Saturation field of competing exchange on the stacked trellis lattice, J = (1, −3, 0.4, 0.6)

Spins 1/2 sit on the infinite stacked trellis lattice (identical layers directly above each other). Its 3D cell has two sites (A1, A2), and A1(1,0,0) is A1 shifted by (1,0,0) cells. Each cell's seven bonds form four symmetry classes:
class 1, J₁ = 1: A1–A1(1,0,0), A2–A2(1,0,0) (in a layer, making chains)
class 2, J₂ = −3: A1–A2, A1–A2(1,0,0) (in a layer, making chains)
class 3, J₃ = 0.4: A1–A2(0,1,0) (in a layer, making dimers)
class 4, J₄ = 0.6: A1–A1(0,0,1), A2–A2(0,0,1) (between layers, making chains)
H = Σ J Sᵢ·Sⱼ − h Σ Sᶻᵢ counts each bond once, with ħ = 1. Bound h*, the least h at which the fully polarized state is a ground state.

Bounds are rounded outwards (lower ones down, upper ones up). Gaps come from the printed bounds.

Let p₁, p₂, p₃, p₄ average the singlet projector Π = 1/4 − S·S by class, and n average ν = 1/2 − Sᶻ. A cell's energy exceeds the polarized state's by −2p₁ + 6p₂ − 0.4 p₃ − 1.2 p₄ + 2hn. Since 0 ≤ Πᵢⱼ ≤ νᵢ + νⱼ, and the antiferromagnetic couplings sum to 3.6 at A1, h* ≤ 3.6.

Give a magnon, or one flipped spin, the amplitudes u = 1, 1 on A1, A2, changing sign with each step along the second or third axis. A bond's Π is then (Δu)²/2, and by class Σ(Δu)² is 0, 0, 4 and 2 × 2² = 8. So h* ≥ (0.4 × 4 + 0.6 × 8)/(2 × 2) = 8/5 = 1.6.

This optimized state lies below the polarized one for h under its entry, by interval arithmetic.
state | h* ≥
one magnon, with Bloch phases (83°, −139°, 180°) per cell | 1.724
A search for compact bound states of two, three or four magnons found none that beats one magnon.

Spread the coefficients of −2p₁ + 6p₂ − 0.4 p₃ − 1.2 p₄ + 2hn over a cluster to make an operator W, perhaps with added terms whose weights cancel over equivalent places. If W ≥ 0, then summing its symmetry copies shows that no state lies below the polarized one, so h* ≤ h. Here are two of 34 clusters tried with tuned weights, each the best trade-off of bound and simplicity in its size range:
I, A1 with its seven neighbours: A1, A2(0,1,0), A2, A2(1,0,0), A1(1,0,0), A1(−1,0,0), A1(0,0,1), A1(0,0,−1)
II, a triangle with seven of its 13 neighbours: A1, A2, A2(1,0,0), A2(0,1,0), A1(1,0,0), A1(−1,0,0), A2(0,0,1), A2(0,0,−1), A2(1,0,1), A2(1,0,−1)
The table has the best h at which a search by Newton's method certified each, to 0.001, with the number of free weights in brackets.
cluster | sites | equal weights | tuned weights | added pair terms | added three-site terms | gap relative to 1.724 | seconds
I | 8 | 3.404 | 1.748 (6) | 1.729 (10) | 1.727 (18) | 0.17% | 2
II | 10 | 2.998 | 1.730 (7) | 1.726 (15) | 1.726 (42) | 0.12% | 2

At h = 1.73, number the sites of II from 1 to 10 and share out these weights evenly:
Π, class 1, total −2: −0.999 over 1–5, 1–6; −0.961 over 2–3; −0.04 over 7–9, 8–10
Π, class 2, total 6: 4.488 over 1–2, 1–3; 1.512 over 2–6, 3–5
Π, class 3, total −0.4: −0.4 over 1–4
Π, class 4, total −1.2: −1.2 over 2–7, 2–8, 3–9, 3–10
ν, total 3.46: 0.285 over 1; 1.343 over 2, 3; 0.381 over 4; 0.251 over 5, 6; 1.2 over 7, 8, 9, 10
With 1 to 6 flipped spins, W's lowest levels are 0.00021, 0.00025, 0.042, 0.18, 0.36, 0.61, and no other sector of flipped spins goes below the least of them. Interval Cholesky factorization proves W ≥ 0.00021 outside the polarized state, where it vanishes, so h* ≤ 1.73.

The best upper bound is the table's entry for II with added pair terms, whose certificate isn't printed. So 1.724 ≤ h* ≤ 1.726. The two sides are only 0.002 apart.